Contact forces on a line: energy bounds for AAB, AAC and AABC with masses 1 : 2 : 2

Particles on a continuous line, at zero total momentum, have H = Σpᵢ²/2mᵢ − Σgᵢⱼ δ(xᵢ − xⱼ), with ħ = 1, masses m_A = 1, m_B = 2 and m_C = 2, and couplings g_AA = −1, g_AB = 4, g_AC = 1 and g_BC = 4. Like particles are bosons. Bound the bottom E of the spectrum of AAB, AAC and AABC, and test its stability.

Bounds given as decimals are rounded outwards (lower ones down, upper ones up), and decimal values of ε down. Percentages come from the printed numbers.

Pairs. If the kinetic energy is shared out as Σaᵢⱼpᵢⱼ², with pᵢⱼ conjugate to xᵢ − xⱼ, each attractive pair contributes at least −g²/4a. With μ the reduced mass, the naive a = 1/[2μ(N − 1)], for N particles, drops the pairs' overall motion, and Hall and Post's a = (mᵢ + mⱼ)/(2μΣm) does not. Their optimized version also mixes spectators' momenta into each pᵢⱼ (particles are numbered alphabetically). Percentages are gaps to the best upper bound, relative to its size.
For AAB, the attractive pairs AB get a = 3/8 and E ≥ 2 × (−32/3) = −64/3 (126%), or a = 9/16 and E ≥ 2 × (−64/9) = −128/9 (50%). With p₁₃ = (p₁ − p₃)/2 − (21/64)p₂, the shares can be a = 0.72817, rounded down, and E ≥ −10.987 (16%).
For AAC, the attractive pairs AC get a = 3/8 and E ≥ 2 × (−2/3) = −4/3 (217%), or a = 9/16 and E ≥ 2 × (−4/9) = −8/9 (111%). With p₁₃ = (p₁ − p₃)/2 − (21/64)p₂, the shares can be a = 0.72817, rounded down, and E ≥ −0.6867 (63%).
For AABC, the attractive pairs AB, AC and BC get a = (1/4, 1/4, 1/6) and E ≥ 2 × (−16) + 2 × (−1) − 24 = −58 (164%), or a = (3/8, 3/8, 1/3) and E ≥ 2 × (−32/3) + 2 × (−2/3) − 12 = −104/3 (58%). With p₁₃ = (p₁ − p₃)/2 − (1/3)p₂ − (50/159)p₄, p₁₄ = (p₁ − p₄)/2 − (41/183)p₂ − (38/183)p₃ and p₃₄ = (p₃ − p₄)/2 + (12/83)(p₁ + p₂), the shares can be a = (0.59789, 0.16168, 0.43119), rounded down, and E ≥ −25.75 (17%).

Orderings. Cut space into the orderings of the particles, and split each contact's g into shares y and y′ for the two orderings that meet there. In one ordering, give the particles numbers u that step up by y from left to right. Completing the squares |∂ᵢΨ + 2mᵢuᵢΨ|², with Σmu shifted to 0, absorbs those shares and leaves the energy ε = −2[Σmu² − (Σmu)²/Σm], so E ≥ min ε. One choice is y = g/2. Another is Barta's, 2mᵢuᵢ = −∂ᵢ ln ψ for ψ = exp(−Σκᵢⱼ|xᵢ − xⱼ|) with κ = μg, and then ε is ψ's local energy. Mirror images are counted together.
For AAB, κ = −1/2 (AA) and 8/3 (AB).
ordering | ε for y = g/2 | 2mu from ψ | its ε
AAB | −51/8 | −13/6, −19/6, 16/3 | −521/36
ABA | −16 | −13/6, 0, 13/6 | −169/36
Halving is limited by ABA, where u = (0, 2, 4) and E ≥ −2[24 − 8²/4] = −16 (69%). Barta's choice is limited by AAB, and gives E ≥ −521/36 (53%).
For AAC, κ = −1/2 (AA) and 2/3 (AC).
ordering | ε for y = g/2 | 2mu from ψ | its ε
AAC | −3/8 | −1/6, −7/6, 4/3 | −41/36
ACA | −1 | −1/6, 0, 1/6 | −1/36
Halving is limited by ACA, where u = (0, 1/2, 1) and E ≥ −2[3/2 − 2²/4] = −1 (138%). Barta's choice is limited by AAC, and gives E ≥ −41/36 (171%).
For AABC, κ = −1/2 (AA), 8/3 (AB), 2/3 (AC) and 4 (BC).
ordering | ε for y = g/2 | 2mu from ψ | its ε
AABC | −341/12 | −17/6, −23/6, 4/3, 16/3 | −227/12
AACB | −149/12 | −17/6, −23/6, −8/3, 28/3 | −419/12
ABAC | −98/3 | −17/6, −4, 3/2, 16/3 | −65/4
ABCA | −119/4 | −17/6, −4, 4, 17/6 | −577/36
ACAB | −53/3 | −17/6, −4, −5/2, 28/3 | −395/12
BAAC | −39/4 | −28/3, 5/2, 3/2, 16/3 | −1193/36
Halving is limited by ABAC, where u = (0, 2, 4, 9/2) and E ≥ −2[129/2 − 17²/6] = −98/3 (48%). Barta's choice is limited by AACB, and gives E ≥ −419/12 (59%).

Best shares. Maximizing min ε, with y + y′ ≥ g at each contact, is a convex problem, whose solution is rounded here. The last column compares its multipliers with the orderings' probabilities in the best one-term trial state, each rounded so that they add up to 1. For AAB:
ordering | y | ε | probability
AAB | −0.5, 2.43 | −9.755 | 0.589 / 0.505
ABA | 1.57, 1.57 | −9.860 | 0.411 / 0.495
So E ≥ −9.860, and with six decimals in y, E ≥ −9.798 (3.6%, 0.05 s).
For AAC:
ordering | y | ε | probability
AAC | −0.42, 0.63 | −0.5292 | 0.634 / 0.417
ACA | 0.37, 0.37 | −0.5476 | 0.366 / 0.583
So E ≥ −0.5476, and with six decimals in y, E ≥ −0.5359 (27%, 0.01 s).
For AABC:
ordering | y | ε | probability
AABC | −0.5, 1.98, 1.6 | −22.44 | 0.184 / 0.193
AACB | −0.5, 1.05, 2.4 | −22.44 | 0.161 / 0.131
ABAC | 1.04, 2.02, 0.41 | −22.58 | 0.157 / 0.177
ABCA | 1.18, 2, 0.59 | −22.45 | 0.270 / 0.310
ACAB | 0.42, −0.05, 2.82 | −22.49 | 0.146 / 0.120
BAAC | 2.96, −0.5, 0.58 | −22.51 | 0.082 / 0.069
So E ≥ −22.58, and with six decimals in y, E ≥ −22.48 (2.2%, 0.03 s).

Upper bounds. The state exp(−Σ c × gap between neighbours) is continuous if each rate c depends only on the two groups that the gap separates, and an ordering then has weight Π1/c, as does its mirror image.
For AAB, ψ has c = 13/6 (A|AB) and 16/3 (B|AA), and the weighted mean of its ε gives E ≤ −9.077. Rates (2.5, 4.9) give −9.377, and a sum of six such terms gives −9.453 (0.1 s).
For AAC, ψ has c = 1/6 (A|AC) and 4/3 (C|AA), and the weighted mean of its ε gives E ≤ −1/4. Rates (0.43, 1.2) give −0.4020, and a sum of six such terms gives −0.4205 (0.4 s).
For AABC, ψ has c = 17/6 (A|ABC), 28/3 (B|AAC), 16/3 (C|AAB), 20/3 (AA|BC) and 41/6 (AB|AC), and the weighted mean of its ε gives E ≤ −21.44. Rates (3.3, 8.5, 5.8, 6.6, 7.2) give −21.88, and a sum of six such terms gives −22.00 (2.5 s).

Result. The same method bounds the fragments, whose energies are the break-up thresholds. For AAB, −9.798 ≤ E ≤ −9.453. The thresholds obey E(AB) ≥ −16/3 and E(AA) ≥ 0, so AAB is stable by at least 4.1. For AAC, −0.5359 ≤ E ≤ −0.4205. The thresholds obey E(AC) ≥ −1/3 and E(AA) ≥ 0, so AAC is stable by at least 0.087. For AABC, −22.48 ≤ E ≤ −22.00. The thresholds obey E(ABC) ≥ −15.86, E(AAB) ≥ −9.80, E(BC) + E(AA) ≥ −8.00 and E(AC) + E(AB) ≥ −5.67, and the rest are no lower than the last, so AABC is stable by at least 6.1.